Freezing one spin at a time: a lower bound for a 15-site piece of the square lattice in the attractive Hubbard model

The sites, with one orbital each, lie on a square grid:

     1
     2   3   4   5
 6   7   8   9  10  11
12  13          14  15

The 19 nearest-neighbour bonds are 1–2–3–4–5, 6–7–8–9–10–11, 12–13, 14–15, 2–7, 3–8, 4–9, 5–10, 6–12, 7–13, 10–14 and 11–15. The Hamiltonian is H = −t Σ hᵢⱼ + U Σ nᵢ↑nᵢ↓, where hᵢⱼ = Σσ (c†ᵢσ cⱼσ + h.c.) hops along a bond. Here t = 1 and U = −2, so energies are in units of t.

We bound E₀, the lowest energy of this finite lattice model with 12 electrons, from below using only 15×15 matrices.

Bounds are rounded outwards (lower ones down, upper ones up), unless marked “about”. Gaps and percentages come from the printed numbers.

The one-electron levels are ±2.827, ±2.343, ±1.778, ±1.274, ±0.762, ±0.391 and 0 (three times), so 12 free electrons close a shell below a gap of 0.391. Minimizing the one-body part and the interaction separately gives about −30.75. From above, the best determinant found gives −24.133 and a matrix-product state of bond dimension 200 gives E₀ ≤ −24.883, a correlation energy of 0.750.

Every multiplet has a state with six electrons of each spin. Write H = H↑ + H↓, where H↑ has the up spins' one-body terms and half of the interaction. The down electrons don't move in H↑ (a Falicov–Kimball model), so its minimum is found by freezing them on six sites, lowering those by 1, and filling the lowest six levels. H↓ has the same minimum. There are 5,005 patterns, in 2,761 symmetry classes, and all were bounded in interval arithmetic in 0.3 s. These are the lowest eight and the highest two. A bond is cut if just one of its ends holds a frozen electron.

frozen on | equivalent patterns | bonds cut | moving electrons there | energy ≥
{2, 4, 8, 10, 12, 15} | 1 | 17 | 4.05 | −12.9007
{2, 4, 7, 8, 10, 15} | 1 | 15 | 3.93 | −12.8387
{2, 4, 6, 8, 10, 15} | 2 | 17 | 4.02 | −12.8169
{2, 3, 4, 8, 10, 15} | 1 | 12 | 3.81 | −12.8035
{2, 4, 5, 8, 10, 15} | 1 | 13 | 3.80 | −12.7860
{2, 4, 8, 9, 10, 15} | 1 | 12 | 3.80 | −12.7806
{1, 4, 8, 10, 12, 15} | 1 | 15 | 3.91 | −12.7656
{1, 2, 4, 8, 10, 15} | 1 | 14 | 3.77 | −12.7653
{1, 6, 9, 11, 13, 14} | 1 | 12 | not unique | −11.9513
{6, 11, 12, 13, 14, 15} | 1 | 4 | 3.86 | −11.9510

With {2, 4, 8, 10, 12, 15} frozen, the filled levels are −3.341, −2.822, −2.268, −1.888, −1.430 and −1.151, and the next is −0.267. No pattern cuts more than its 17 bonds. Before rounding, the filled levels add up to the table's first energy, so E₀ ≥ 2×(−12.9007) = −25.8014. That closes 84% of the distance from −30.75 to the upper bound and leaves 122% of the correlation energy.

Nothing yet makes the frozen and the moving electrons share one density, as the two spins do at Sᶻ = 0 in any multiplet. Adding Σ wᵢ(nᵢ↑ − nᵢ↓) to H↑ and subtracting it from H↓ leaves H unchanged, and keeps the halves mirror images. A moving electron now pays wᵢ and a frozen one −wᵢ. The table gives mean densities per spin and site for the pattern above, each rounded on its own, and tuned values of w, with w₁ = 0.

equivalent sites | frozen | moving | trial state | w
1 | 0 | 0.19 | 0.35 | 0
2 | 1 | 0.67 | 0.54 | −0.2
3 | 0 | 0.26 | 0.43 | −0.24
4 | 1 | 0.70 | 0.55 | −0.29
5 | 0 | 0.22 | 0.35 | −0.11
6, 13 | 0 | 0.19 | 0.24 | −0.03
7 | 0 | 0.29 | 0.39 | −0.11
8 | 1 | 0.69 | 0.55 | −0.22
9 | 0 | 0.24 | 0.35 | −0.1
10 | 1 | 0.70 | 0.56 | −0.26
11, 14 | 0 | 0.18 | 0.22 | −0.07
12 | 1 | 0.56 | 0.42 | −0.14
15 | 1 | 0.74 | 0.60 | −0.23

lowest patterns now | bonds cut | filled levels' sum ≥ | Σw over the pattern | energy ≥
{1, 3, 5, 7, 9, 11} | 15 | −13.3006 | −0.63 | −12.6706
{1, 3, 5, 6, 9, 11} | 13 | −13.2204 | −0.55 | −12.6704
{2, 4, 6, 8, 10, 15} | 17 | −13.8996 | −1.23 | −12.6696
{3, 5, 7, 9, 11, 12} | 16 | −13.4392 | −0.77 | −12.6692
{1, 3, 7, 9, 11, 12} | 15 | −13.3284 | −0.66 | −12.6684
{1, 3, 5, 7, 11, 12} | 14 | −13.3368 | −0.67 | −12.6668

So E₀ ≥ 2×(−12.6706) = −25.3412, and the gap shrinks by 50%, to 61% of the correlation energy. For other U and electron numbers N the same steps give:

U | N | a lowest pattern at w = 0 | bonds cut | E₀ ≥ | with tuned w | E₀ ≤ (determinant)
−4 | 12 | {2, 4, 8, 10, 12, 15} | 17 | −34.617 | −34.125 | −31.610
0.5 | 12 | {1, 6, 9, 11, 13, 14} | 12 | −17.906 | −17.579 | −17.479
2 | 12 | {1, 5, 6, 11, 13, 14} | 11 | −15.891 | −15.109 | −13.848
4 | 12 | {1, 5, 6, 11, 13, 14} | 11 | −14.104 | −13.225 | −10.484
8 | 12 | {1, 5, 6, 11, 12, 14} | 9 | −12.274 | −11.442 | −7.699
16 | 12 | {1, 4, 5, 6, 12, 13} | 6 | −11.257 | −10.649 | −7.018
−2 | 6 | {3, 7, 10} | 11 | −16.201 | −15.820 | −15.293
−2 | 8 | {2, 4, 7, 10} | 12 | −19.822 | −19.501 | −18.748
−2 | 10 | {2, 4, 8, 10, 12} | 15 | −22.992 | −22.604 | −21.603
−2 | 14 | {2, 4, 6, 8, 10, 13, 15} | 19 | −28.058 | −27.854 | −26.261
−2 | 16 | {1, 3, 5, 7, 9, 11, 12, 14} | 19 | −30.058 | −29.854 | −28.261
−2 | 18 | {1, 3, 5, 6, 7, 9, 11, 13, 14} | 17 | −31.802 | −31.342 | −30.133